Building a superpotential for a power plus a logarithm, one function at a time

In the continuum in three dimensions, H = −∇² + V(r) (ħ = 1, mass ½), with V(r) = ln r − 4/r. Bound the lowest level E with ℓ = 0 and with ℓ = 1 by factorizing H. Errors are relative to the kinetic energy.

Bounds are rounded outwards (lower ones down, upper ones up). Errors come from the printed numbers, unless stated otherwise.

For ℓ = 0 and any φ(r), let A = d/dr − 1/r + φ. On reduced radial functions H = A†A + L, where L = V + φ′ + 2φ/r − φ², so E ≥ inf L (Barta), as A†A ≥ 0. If the solution of Au = 0 has a finite norm and energy, it gives the upper bound ⟨L⟩. Maximizing inf L is a convex problem. Of 27 candidate terms, each step adds the one that does best and can be rounded and proved in interval arithmetic, with near ties going to the shorter formula. A few of the others, picked by rank, are compared with it, using unrounded and uncertified optima. The tables give each step's bounds, L at a few radii, and the time to round and prove the lower bound. Errors are measured from the middle of the node count's interval.

1. Alone, a constant leaves an error of 4.8%. Using 1/(2 + r) instead would make it 5.1 times as large, and using e^(−0.5r) instead would make it 5.9 times as large. With φ = 2.2, L = 0.4/r − 4.84 + ln r ≥ −4.76, tightest at r ≈ 0.40. Here u = r exp(−2.2r).
2. Adding 1/(1 + r) removes 96% of the error. That gain would be 95% as large with r e^(−0.5r), 89% with r/(4 + r²) and under 1% with 1/r. With φ = 2.52 − 0.4707/(1 + r), L = 1.04/r − 6.3504 + ln r − 0.9414/(r(1 + r)) + 2.372328/(1 + r) + 0.24914151/(1 + r)² ≥ −4.5332, tightest at r ≈ 0.22 and 0.91. Here u = r (1 + r)^(0.4707) exp(−2.52r).
3. Adding r e^(−5r) removes 77% of the error. That gain would be 65% as large with r/√(1 + r²), 21% with 1/(0.2 + r) and under 1% with 1/r. With φ = 2.545 − 0.5225/(1 + r) + 0.183r e^(−5r), L = 1.09/r − 6.477025 + ln r − 1.045/(r(1 + r)) + 2.659525/(1 + r) + 0.24949375/(1 + r)² + 0.549e^(−5r) − 1.84647r e^(−5r) + 0.191235r e^(−5r)/(1 + r) − 0.033489r²e^(−10r) ≥ −4.5259, tightest at r ≈ 0.39 and 1.1.

A validated node count gives −4.52377278 < E < −4.52377277, with a kinetic energy near 4.95.
step | lower | error | upper | error | L(0.08) | L(0.3) | L(0.6) | L(1) | L(2) | time
1 | −4.76 | 4.8% | −4.5188 | 0.10% | −2.37 | −4.71 | −4.68 | −4.44 | −3.95 | 4 ms
2 | −4.5332 | 0.19% | −4.523752 | 0.00042% | −4.362 | −4.5293 | −4.5285 | −4.5327 | −4.4757 | 20 ms
3 | −4.5259 | 0.043% | −4.5237696 | 0.000064% | −4.5179 | −4.5251 | −4.5243 | −4.5255 | −4.4990 | 50 ms

Refitting without one term multiplies the final unrounded error by 390 (a constant), 39 (1/(1 + r)) and 4.5 (r e^(−5r)). At step 2 the dual optimum (uncertified), the lowest-energy distribution that these terms can't rule out, puts probabilities 0.336 and 0.664 at r ≈ 0.230 and 0.869. Its ⟨r⟩ ≈ 0.654 and ⟨V⟩ ≈ −9.49 compare with the true 0.664 and −9.47.

For ℓ = 1, L = V + φ′ + 4φ/r − φ².

1. Alone, a constant leaves an error of 6.4%. Using 1/(5 + r) instead would make it 2.9 times as large, and using e^(−0.2r) instead would make it 3.4 times as large. With φ = 1.4, L = 1.6/r − 1.96 + ln r ≥ −0.49, tightest at r ≈ 1.6. Here u = r² exp(−1.4r).
2. Adding e^(−0.5r) removes 96% of the error. That gain would be 99.7% as large with 1/(2 + r). With φ = 1.565 − 0.468e^(−0.5r), L = 2.26/r − 2.449225 + ln r − 1.872e^(−0.5r)/r + 1.69884e^(−0.5r) − 0.219024e^(−r) ≥ −0.3758, tightest at r ≈ 0.85 and 2.2. Here u = r² exp(−1.565r − 0.936e^(−0.5r)).
3. Adding r e^(−r²) removes 47% of the error. That gain would be 57% as large with r e^(−2r). With φ = 1.58 − 0.5102e^(−0.5r) + 0.024r e^(−r²), L = 2.32/r − 2.4964 + ln r − 2.0408e^(−0.5r)/r + 1.867332e^(−0.5r) − 0.26030404e^(−r) + 0.12e^(−r²) − 0.07584r e^(−r²) − 0.048r²e^(−r²) + 0.0244896r e^(−r(0.5 + r)) − 0.000576r²e^(−2r²) ≥ −0.3736, tightest at r ≈ 1.1 and 2.7.

A validated node count gives −0.3711640 < E < −0.3711639, with a kinetic energy near 1.86.
step | lower | error | upper | error | L(0.4) | L(1) | L(1.7) | L(2.6) | L(4) | time
1 | −0.49 | 6.4% | −0.3635 | 0.41% | 1.12 | −0.36 | −0.49 | −0.39 | −0.17 | 8 ms
2 | −0.3758 | 0.25% | −0.371118 | 0.0025% | −0.3031 | −0.3748 | −0.3737 | −0.3740 | −0.3354 | 40 ms
3 | −0.3736 | 0.13% | −0.371148 | 0.00086% | −0.3589 | −0.3734 | −0.3708 | −0.3734 | −0.3512 | 70 ms

At step 3 the dual optimum (uncertified), the lowest-energy distribution that these terms can't rule out, puts probabilities 0.0035, 0.5409 and 0.4556 at r ≈ 0.6430, 1.065 and 2.728. Its ⟨r⟩ ≈ 1.82 and ⟨V⟩ ≈ −2.23 compare with the true 1.79 and −2.23.

These factorizations alone put the excitation energy between 4.1501 and 4.1548.